Casimir inequalities for the spin-1 Heisenberg distorted diamond chain

Each cell n ∈ ℤ has spins aₙ, bₙ and cₙ of length 1 (ħ = 1), and

H = Σₙ [2 (aₙ·bₙ + cₙ·aₙ₊₁) + bₙ·cₙ + 3 (aₙ·cₙ + bₙ·aₙ₊₁)].

Bound the ground-state energy per cell, e, in exact rationals by adding angular momenta.

Bounds and percentage ranges are rounded outwards (lower ends down, upper ends up), but a fraction's decimal after ≈ is rounded to the nearest. The gap and percentages come from the printed bounds.

Averaged over n, let x = ⟨aₙ·bₙ + cₙ·aₙ₊₁⟩/2, y = ⟨bₙ·cₙ⟩ and z = ⟨aₙ·cₙ + bₙ·aₙ₊₁⟩/2, so that e = 4x + y + 6z. A block here is two groups of spins, with one coupling inside each and one between them. The pairs in a group of total length A add up to [A(A + 1) − Σs(s + 1)]/2, and groups of lengths A ≥ B have a scalar product in [−B(A + 1), AB]. A block's lowest level, averaged over its images under the lattice's symmetries, is a linear inequality on the means, and a linear program combines these.

Single bonds give x ≥ −2, y ≥ −2 and z ≥ −2, so e ≥ −8 − 2 − 12 = −22.

Blocks of three spins:
- a₂·(c₁ + b₂) ≥ −1×(2 + 1), so x ≥ −3/2 (the last optimum had −2).
- With b₁ + c₁ of length 0, 1 or 2, 2 a₁·(b₁ + c₁) + b₁·c₁ is at least 0 − 2 = −2, −4 − 1 = −5 or −6 + 1 = −5, so 2x + y + 2z ≥ −5 (was −10).
- a₂·(b₁ + c₂) ≥ −1×(2 + 1), so z ≥ −3/2 (was −2).
Then e = 2x + (2x + y + 2z) + 4z ≥ −3 − 5 − 6 = −14. An optimal point is x = −3/2, y = 1, z = −3/2.

Blocks of four spins:
- With b₁ + c₁ of length 0, 1 or 2, 2 (a₁ + a₂)·(b₁ + c₁) + 3 b₁·c₁ is at least 0 − 6 = −6, −6 − 3 = −9 or −12 + 3 = −9, so 4x + 3y + 4z ≥ −9.
- a₂·(b₁ + c₁ + b₂) ≥ −1×(3 + 1), so 2x + z ≥ −4 (was −9/2).
- a₂·(b₁ + c₁ + c₂) ≥ −1×(3 + 1), so x + 2z ≥ −4 (was −9/2).
Then e = (1/3)(4x + 3y + 4z) + (2/9)(2x + z) + (20/9)(x + 2z) ≥ −3 − 8/9 − 80/9 = −115/9 ≈ −12.7778. An optimal point is x = −4/3, y = 5/9, z = −4/3.

Blocks of five spins:
- a₂·(b₁ + c₁ + b₂ + c₂) ≥ −1×(4 + 1), so x + z ≥ −5/2 (was −8/3).
Then e = (1/3)(4x + 3y + 4z) + (2/3)(x + z) + 2(x + 2z) ≥ −3 − 5/3 − 8 = −38/3 ≈ −12.6667. An optimal point is x = −1, y = 1/3, z = −3/2. Such blocks of six gain nothing in x, y and z alone.

Bring in the uncoupled p = ⟨bₙ·bₙ₊₁ + cₙ·cₙ₊₁⟩/2 and q = ⟨bₙ·cₙ₊₁⟩, which must cancel in the end:
- With b₁ + c₁ + c₂ of length 0, 1, 2 or 3, 3 a₂·(b₁ + c₁ + c₂) + b₁·c₁ + b₁·c₂ + c₁·c₂ is at least 0 − 3 = −3, −6 − 2 = −8, −9 + 0 = −9 or −12 + 3 = −9, so 3x + y + 6z + p + q ≥ −9.
- With b₁ + c₁ of length 0, 1 or 2, −2 c₂·(b₁ + c₁) + b₁·c₁ is at least 0 − 2 = −2, −2 − 1 = −3 or −4 + 1 = −3, so y − 2p − 2q ≥ −3.
Then e = (2/3)(3x + y + 6z + p + q) + 2(x + z) + (1/3)(y − 2p − 2q) ≥ −6 − 5 − 1 = −12. An optimal point is x = −4/3, y = 1/3, z = −7/6, p = 2/3, q = 1.

All two-group blocks of up to six among seven consecutive spins (ordered a₁, b₁, c₁, a₂, …), with 12 unknowns, stay at −12. The uncoupled p and q were picked with hindsight, by trying subsets of the means in this program's certificate.

From above, take products of blocks in which two groups at full length are coupled to their least total spin. The projection theorem gives the moments, and a bond between blocks has their product. Periods of 1, 2 and 3 cells were searched.
- Single spins, repeated every cell: point a₁ up and b₁, c₁ down. Then x = −1, y = 1 and z = −1, so e ≤ −9.
- Pairs: nothing lower was found.
- Up to five spins, repeated every cell: couple b₁ + c₂ (spin 2) with a₂ to total spin 1, pointing up, so that, for example, ⟨b₁·a₂⟩ = −3/2, ⟨bᶻ₁⟩ = 3/4 and ⟨aᶻ₂⟩ = −1/2. Then x = −3/8, y = 9/16 and z = −3/2, so e ≤ −159/16 = −9.9375.

Numerically, weighted clusters of 8 spins certify e ≥ −11.474 (0.2 s for the best cluster tried), and a matrix-product state of bond dimension 32 certifies e ≤ −11.359 (0.7 s). The gap between the rational bounds −12 and −159/16 is 2.06, about 18% of |e| ≈ 11.359. By the numerical bounds, the rational lower bound's own error is 25 to 32% of that gap.

The matrix-product state has x = −1.083, y = 0.977, z = −1.334, p = 0.899 and q = 0.958 (uncertified). Its excess over −12 is the sum of each inequality's slack times its multiplier:

inequality | slack | multiplier | product
3x + y + 6z + p + q ≥ −9 | 0.581 | 2/3 | 0.387
x + z ≥ −5/2 | 0.083 | 2 | 0.166
y − 2p − 2q ≥ −3 | 0.263 | 1/3 | 0.088

These products, from the rounded means, add up to 0.641.

With coupling J on the z bonds, e = 4x + y + 2Jz. Keep to coupled pairs. Other blocks then matter too:
- b₁·(a₁ + c₁) ≥ −1×(2 + 1), so x + y ≥ −3.
- With a₁ + c₁ of length 0, 1 or 2, 2 b₁·(a₁ + c₁) + a₁·c₁ is at least 0 − 2 = −2, −4 − 1 = −5 or −6 + 1 = −5, so 2x + 2y + z ≥ −5.

J | optimal x, y, z | e ≥
0 to 1/4 | −3/2, −3/2, 1 | −15/2 + 2J
1/4 to 2/3 | −3/2, −1, 0 | −7
2/3 to 2 | −3/2, 1/3, −1 | −17/3 − 2J
2 to 8 | −1, 1/3, −3/2 | −11/3 − 3J